Is there a complete gap above band 4 of a simple cubic lattice with space group P4₃32?

An atom in the infinite continuum has H = −∇² + V with

V = −3 (sin 2x sin y + sin 2x cos z + cyclic).

Lengths are in units of a/2π and energies of (2πħ/a)²/2m, for a cube of side a. Reciprocal vectors G = (h, j, l) have integer entries, and |G|² = h² + j² + l². Bound Δ = min E₅(k) − max E₄(k), over the whole Brillouin zone of the primitive cell. “+ cyclic” adds the two images, under x → y → z → x, of all the terms before it in its sum.

Bounds are rounded outwards (lower ones down, upper ones up), and squared distances are rounded up. Percentages and bounds on Δ come from the printed numbers, unless marked “before rounding” or “by slope”.

Term by term V ≥ −(3×6) = −18, and subdividing the cell proves V ≥ v = −12.8. Treated as separate oscillators (uncertified), the wells give Δ ≈ 4.1.

well at (in units of π) | per primitive cell | V | curvatures κ | quanta √(2κ) | lowest level
(1/4, 1/4, 1/4) | 4 | −12.7 | 21.2, 21.2, 21.2 | 6.51, 6.51, 6.51 | −2.9
(1/4, 1/4, 5/4) | 12 | −4.2 | 4.24, 4.24, 12.7 | 2.91, 2.91, 5.04 | 1.2

Symmetry and time reversal leave 1/48 of the zone, a tetrahedron with corners Γ = (0, 0, 0), X = (1/2, 0, 0), M = (1/2, 1/2, 0) and R = (1/2, 1/2, 1/2), where |k|² ≤ 3/4. Plane waves up to a cutoff give upper bounds. On the rest H(k) ≥ d(G) = (|G| − |k|max)² − 12.8. If every d exceeds −0.4, subtracting Σ V|G⟩⟨G|V/(d + 0.4) over them (Schur) gives a lower matrix, whose levels below −0.4 are lower bounds at every k. Where a coarse search puts the edges, the two matrices give:

G² up to | waves | least d | E₄ at R | E₅ at M
3 | 27 | (√4 − 0.866)² − 12.8 ≈ −11.5 | ≤ −0.33, no lower bound | ≤ 0.15, no lower bound
6 | 81 | (√8 − 0.866)² − 12.8 ≈ −8.9 | ≤ −2.23, no lower bound | ≤ −0.24, no lower bound
10 | 147 | (√11 − 0.866)² − 12.8 ≈ −6.8 | ≤ −3.07, no lower bound | ≤ −0.53, no lower bound
16 | 257 | (√17 − 0.866)² − 12.8 ≈ −2.2 | ≤ −3.70, no lower bound | ≤ −0.63, no lower bound
22 | 461 | (√24 − 0.866)² − 12.8 ≈ 3.5 | [−4.21, −3.99] | [−0.751, −0.670]

With 461 waves, the symmetry points and corners show that Δ ≤ −0.67 + 4.17 = 3.5:

k | levels for V = 0 | lower bands, roughly | E₄ | E₅
Γ | 0, 1 (×6) | −4.1, −4.0, −4.0 | [−4.17, −4.01] | [−0.59, −0.55]
X | 1/4 (×2), 5/4 (×8) | −4.0, −4.0, −4.0 | [−4.18, −4.00] | [−0.71, −0.63]
M | 1/2 (×4), 3/2 (×8) | −4.0, −4.0, −4.0 | [−4.19, −3.99] | [−0.76, −0.67]
R | 3/4 (×8) | −4.0, −4.0, −4.0 | [−4.21, −3.99] | [−0.69, −0.58]

In between, use that H(k) − |k|² is affine in k. Cut the domain into eight cells and freeze the four lowest states of each centre. Their top Ritz value is at least E₄ and convex in k, so the corners prove E₄ ≤ −3.93:

corners (worst 6 cells) | top Ritz value there
(1/4, 1/4, 1/4), (1/2, 1/4, 1/4), (1/2, 1/2, 1/4), R | −3.95, −3.97, −3.97, −3.93
(1/4, 1/4, 0), (1/2, 1/4, 0), M, (1/4, 1/4, 1/4) | −3.98, −3.98, −3.94, −3.95
(1/4, 1/4, 1/4), (1/2, 1/4, 0), M, (1/2, 1/4, 1/4) | −3.95, −3.98, −3.94, −3.97
(1/4, 1/4, 1/4), (1/2, 1/4, 1/4), M, (1/2, 1/2, 1/4) | −3.95, −3.97, −3.94, −3.97
(1/4, 0, 0), X, (1/4, 1/4, 0), (1/4, 1/4, 1/4) | −3.98, −3.95, −3.98, −3.95
(1/4, 1/4, 0), X, (1/2, 1/4, 0), (1/4, 1/4, 1/4) | −3.98, −3.95, −3.97, −3.95

For E₅, cut the domain afresh, and in each cell add to the lower matrix a large multiple of the projector on the centre's four lowest states. That has rank four, so the least eigenvalue μ is still at most E₅. For any point c, μ − |k − c|² is concave in k, so its least value at the corners bounds the whole cell. With rounded entries this gives E₅ ≥ −0.80:

corners (worst 6 cells) | μ there | c | squared distance to c | least difference
(1/4, 1/4, 1/4), (1/2, 1/4, 0), M, (1/2, 1/4, 1/4) | −0.73, −0.74, −0.76, −0.74 | (0.4, 0.4, 0.1) | 0.07, 0.05, 0.03, 0.06 | −0.80
(1/4, 1/4, 1/4), (1/2, 1/4, 1/4), M, (1/2, 1/2, 1/4) | −0.74, −0.74, −0.76, −0.75 | (0.39, 0.39, 0.11) | 0.06, 0.06, 0.04, 0.05 | −0.80
(1/4, 1/4, 1/4), (1/2, 1/4, 1/4), (1/2, 1/2, 1/4), R | −0.74, −0.74, −0.75, −0.70 | (0.38, 0.38, 0.27) | 0.04, 0.04, 0.03, 0.09 | −0.79
Γ, X, (1/4, 1/4, 0), (1/4, 1/4, 1/4) | −0.59, −0.73, −0.71, −0.74 | (0.37, 0.13, 0.13) | 0.18, 0.06, 0.05, 0.05 | −0.79
(1/4, 1/4, 0), (1/2, 1/4, 0), M, (3/8, 3/8, 1/8) | −0.72, −0.74, −0.76, −0.74 | (0.42, 0.42, 0) | 0.06, 0.04, 0.02, 0.02 | −0.78
(1/4, 1/4, 0), X, (1/2, 1/4, 0), (1/4, 1/4, 1/4) | −0.71, −0.72, −0.74, −0.73 | (0.38, 0.17, 0.12) | 0.04, 0.06, 0.04, 0.05 | −0.78

Conversely, E₄ ≥ −4.17 at Γ and E₅ ≤ −0.67 at M, so Δ ≤ 3.50. The slack is the distance to that, as a share of its size. Now bisect the worst cell repeatedly, each half keeping its parent's bound if that is better. Here the corner values and distances aren't rounded. For comparison, the last column uses only that √(E + 12.8) has slope at most 1 in k, with at least as many cells.

cells | max E₄ ≤ | min E₅ ≥ | Δ ≥ | slack | time | Δ ≥, by slope
1 + 1 | −3.77 | −0.88 | 2.89 | 17% | 1.1 s | −2.75
8 + 8 | −3.93 | −0.80 | 3.13 | 11% | 9.9 s | 0.25

So 3.13 ≤ Δ ≤ 3.50, and the gap is complete. Before rounding, the cutoff's uncertainty in the two levels behind the upper bound makes up 66% of this interval. The cells that could still hold the edges are too spread out to locate them.

The same proof at other depths gives:

V scaled by | max E₄ | min E₅ | Δ
0.25 | [0.66, 0.68] | [0.58, 0.59] | [−0.10, −0.07]
0.5 | [−0.65, −0.53] | [0.26, 0.30] | [0.79, 0.95]
0.75 | [−2.24, −2.16] | [−0.17, −0.14] | [1.99, 2.10]
1 | [−4.17, −3.93] | [−0.80, −0.67] | [3.13, 3.50]

The gap opens between 0.25 and 0.5 times this depth.